The ground-state spin of Fe₆ as a sulfide-bridged prismane

All 6 sites are Fe²⁺ (s = 2). H = Σ J Sᵢ·Sⱼ over 12 bonds (model values, cm⁻¹):
J = 100 on 1–2, 1–6, 2–3, 3–4, 4–5, 5–6
J = 50 on 1–3, 1–5, 2–4, 2–6, 3–5, 4–6
Without diagonalizing, which total spin from 0 to 12 has the least energy E(S)? M is the total Sᶻ.

Bounds are rounded outwards (lower ones down, upper ones up). Differences and the percentage come from the printed bounds.

Lieb–Mattis fails on the loop 1–2–3–1, with its 3 antiferromagnetic bonds. A best collinear state turns 2, 5 down and frustrates 1–3, 1–6, 3–4, 4–6, for an energy −3600 + 2×1200 = −1200 and |M| = 4. Others tie with it at |M| = 0.

S(A) sums the spins on the sites A, and a ⊗ b → c gives the sizes of two spins and of their sum. In a coupled state Sᵢ acts as gᵢS(A) (projection theorem), with g = 1 at first. Joining A to B adds the energy K times the product S(A)·S(B), where K = Σ J gᵢgⱼ over the bonds between them:
  Align S(1,4) to 4: g = 1/2.
  Align S(2,5) to 4: g = 1/2.
  Align S(3,6) to 4: g = 1/2.
  S(2,5) with S(3,6), 4 ⊗ 4 → 4: product (20 − 20 − 20)/2 = −10, K = 2×100×(1/2)×(1/2) + 2×50×(1/2)×(1/2) = 75, energy −750; g scales by 1/2 and 1/2.
  S(1,4) with S(2,3,5,6), 4 ⊗ 4 → 0: product (0 − 20 − 20)/2 = −20, K = 4×100×(1/4)×(1/2) + 4×50×(1/4)×(1/2) = 75, energy −1500.
So min E ≤ −750 − 1500 = −2250, with S = 0. A matrix-product state certifies E(0) ≤ −2287.6. Any sector with a lower bound above that is out.

Split H − 300M into solvable pieces, whose minima add up to a lower bound. M′ is a piece's own M:
  25 S(1,2,3)² − 100M′ is least at spin 1: 25×2 − 100×1 = −50; likewise S(1,2,6)², S(1,5,6)², S(2,3,4)², S(3,4,5)² and S(4,5,6)²
Bonds in several pieces get their full J: 2×50 = 100 on 1–2 (and bonds equivalent by symmetry). The pieces' fields total 3×100 = 300 on every site. Subtract the squares' s(s+1) terms, 2700. The sum is −6×50 − 2700 = −3000, so at M = S, E(S) ≥ −3000 + 300S. That reaches −2287.6 at S ≈ 2.37, and excludes S ≥ 3.

A moment bound minimizes ⟨H⟩ requiring only ⟨O†O⟩ ≥ 0 for spin polynomials O of a given degree (at degree 3, scalars and vectors on connected sites), and that S² acts as S(S+1) in the moments used. Optimality adds two facts about a sector's lowest state: ⟨[H, Sᵢ·Sⱼ×Sₖ]⟩ = 0, and ⟨[O, [H, O]]⟩ ≥ 0 for O = Σ c Sᵢ·Sⱼ. Certified bounds on E(S) (costs are for S = 0), with a dash where one wasn't run:
S | multiplets | degree 1 (3 moments, <0.1 s) ≥ | degree 2 (20, <0.1 s) ≥ | + optimality (20, <0.1 s) ≥ | + degree 3 (91, 2 s) ≥ | trial ≤
0 | 65 | −2700.1 | −2311.1 | −2309.6 | −2289.1 | −2287.6
1 | 180 | −2625.1 | −2237.4 | −2236.2 | −2214.7 | −2212.8
2 | 260 | −2475.1 | −2089.3 | – | – | –
The spins not listed are already excluded.

Degree 1 removes none; degree 2 removes S = 1 and 2. E(0) is enclosed to 1.5 cm⁻¹ (0.066% of 2287.6). So the ground state has S = 0. The lowest level of another spin lies between −2214.7 + 2287.6 = 72.9 and −2212.8 + 2289.1 = 76.3 cm⁻¹ higher.

Uncertified, symmetrized ⟨Sᵢ·Sⱼ⟩ at S = 0 in the last relaxation (trial state in brackets), for one bond of each symmetry class: −2.78 (−2.76) on 1–2, −2.07 (−2.11) on 1–3.